The lowest G° level of four bosons on a centre of charge 6, by projecting the repulsion

Four identical spinless bosons of unit mass and charge −1 move around a fixed charge Z = 6. In the continuum and in atomic units, H = Σᵢ(pᵢ²/2 − 6/rᵢ) + Σᵢ<ⱼ 1/rᵢⱼ. The sector G° has L = 4 and odd parity, with multiplets at E₁ ≤ E₂ ≤ …. Enclose E₁.

Bounds and ranges are rounded outwards (lower ends down, upper ends up), with the blocks' levels rounded down. The shares kept and each step's gap come from the printed numbers.

Without repulsion the orbitals lie at −18/n², and G° begins with 1s²2p5g at −41.22; 1s²2p6g at −41. So E₁ ≥ −41.22. As Z → ∞ the lowest level becomes 1s²2p5g. The hydrogenic Slater integrals of 1s²2p5g, in units of Z, are F⁰ = 5/8 for 1s²; F⁰ = 59/243, G¹ = 112/2187 for 1s2p; F⁰ = 0.04000, G⁴ = 325/3265173504 for 1s5g; F⁰ = 0.03999, F² = 0.002634, G³ = 1.267×10⁻⁴, G⁵ = 8.897×10⁻⁵ for 2p5g.

For a projector P on pair functions, Cauchy–Schwarz gives 1/r₁₂ ≥ P(P r₁₂ P)⁻¹P (Bazley). With a single function this replaces ⟨1/r₁₂⟩ by 1/⟨r₁₂⟩. At Z = 6 the six pairs of 1s²2p5g G° are:
pair | number | ⟨1/r₁₂⟩ | ⟨r₁₂⟩ | share kept
1s² S | 1 | F⁰ = 3.750 | 0.3646 | 73%
1s2p P° | 2 | F⁰ + G¹/3 = 1.559 | 0.8514 | 75%
1s5g G | 2 | F⁰ + G⁴/9 = 0.2400 | 4.590 | 91%
2p5g G° | 1 | F⁰ − F²/5 − G³/21 + G⁵/33 = 0.2368 | 4.663 | 91%
Summed over pairs, that keeps 5.74 of a repulsion of 7.58.

Let P cover all pairs from 1s, 2p, 5g, so that a boson outside this set feels no repulsion. Lower all omitted orbitals of each l to the first of them, written for instance ≥3d (Fox). This comparison Hamiltonian splits into blocks. The inner block, with all four in the set, has eight states, starting at −35.469. The others have infinitely degenerate levels. Here are the lowest few, one for each symmetry of the core, which is named by its largest component:
1s² S + ≥3d, ≥4f: −33.248 − 18/9 − 18/16 ≥ −36.373
1s²2p P° + ≥6g: −35.399 − 18/36 ≥ −35.899
1s²5g G + ≥3p: −33.532 − 18/9 ≥ −35.532
The first undercuts −35.469, so E₁ ≥ −36.373.

Next we add hydrogenic shells or compact orbitals r^(l+j) exp(−12r), j = 0, 1, …, whose one-boson levels are also replaced by lower bounds. Compact (1,1) means one s and one p in all. At each step E₁ lies above the lesser of the two block columns, and below full CI in the same orbitals, all verified in interval arithmetic. Gaps are relative to 6.692, the best CI energy's rise above −41.22, and times leave out the integrals and the other moves.
step | added | states | inner block's lowest level | lowest other block | CI | gap | seconds | other moves tried, and their gaps
1 | 1s, 2p, 5g | 8 | −35.469 | S + ≥3d, ≥4f at −36.373 | −33.636 | 41% | 0.1 | –
2 | 3d, 6g–7g | 229 | −35.574 | P° + ≥8g at −35.675 | −33.814 | 28% | 0.1 | compact (1,1): 31%
3 | compact (1,1) | 542 | −35.021 | P° + ≥8g at −35.122 | −33.923 | 18% | 0.1 | 8g–9g: 26%
4 | 3p, 8g–9g | 2720 | −34.994 | P° + ≥10g at −34.992 | −34.393 | 9.0% | 3.0 | compact (2,2,1): 12%
5 | compact (2,2,1) | 5524 | −34.781 | S + ≥4d, ≥4f at −34.782 | −34.474 | 4.6% | 2.7 | 4p, 10g: 8.6%
6 | compact (3,3,2,1) | 15071 | −34.691 | S + ≥4d, ≥4f at −34.734 | −34.510 | 3.3% | 19 | 4d: 4.5%
7 | 4d | 19195 | −34.689 | P° + ≥10g at −34.688 | −34.511 | 2.7% | 2.9 | compact (5,4,3,2): 2.8%
8 | compact (5,4,3,2) | 41700 | −34.647 | P° + ≥10g at −34.645 | −34.528 | 1.8% | 21 | 4p, 10g: 2.4%
Step 2 moves the limiting block's ≥3d to ≥4d, worth 18(1/9 − 1/16) = 0.875, and the bound, now set by P° + ≥8g, gains 0.698. Step 4 moves the limiting block's ≥8g to ≥10g, worth 18(1/64 − 1/100) = 0.101, and the bound, now set by the inner block, gains 0.128. Thus −34.647 ≤ E₁ ≤ −34.528, from step 8.

These diagnostics are uncertified, and use unrounded values. The last CI state's repulsion of 5.76 comes mainly from the pair symmetries below. The fourth column is the share that the projection misses in each step's own CI state. The last is how far the lowest inner level, whichever state that then is, falls if this symmetry's repulsion is dropped.
symmetry | pairs | repulsion | missed at steps 1–8 | fall
S | 1.00 | 3.44 | 27%, 27%, 6.4%, 6.4%, 3.0%, 2.1%, 2.1%, 1.7% | 3.54
P° | 2.00 | 1.95 | 25%, 24%, 15%, 5.2%, 2.7%, 1.4%, 1.3%, 0.85% | 2.50
G | 2.00 | 0.242 | 9.2%, 0.095%, 0.097%, 0.060%, 0.063%, 0.065%, 0.065%, 0.066% | 0.326
G° | 1.00 | 0.120 | 9.4%, 0.37%, 0.37%, 0.94%, 0.90%, 0.85%, 0.85%, 0.81% | 0.139
In all 0.076 is missed, 77% of it in S pairs, against a last gap of 0.119. Traces aside, the CI state (in brackets, the inner block's) has 1.999 (1.999) s, 1.001 (1.001) p and 1.000 (1.000) g bosons, and in unscreened orbitals it includes 44% (46%) 1s²2p6g, 22% (23%) 1s²2p5g, 13% (8.8%) 1s²3p6g and 11% (11%) 1s²2p7g.

A core with L = 0 and even parity can't couple with a free boson to G°. The G° continuum starts at the lowest P° level of three bosons, which a separate calculation puts in [−34.37, −34.36]. So E₁ is bound by 0.15 to 0.29. With the inner block's next level in place of its lowest, the best step gives only E₂ ≥ −34.645, which proves no gap above E₁.

Beyond first order, Δ = E₁ + (229/200)Z² − 1.26420Z lies in [−1.013, −0.893]. Projection and CI at other charges give:
Z = 4 (1s, 2p–4p, 3d–5d, 4f, 5g–9g + 14 compact): E₁ in [−14.268, −14.163], Δ in [−1.005, −0.899]
Z = 10 (1s, 2p–4p, 5g–9g + 14 compact): E₁ in [−102.980, −102.750], Δ in [−1.122, −0.892]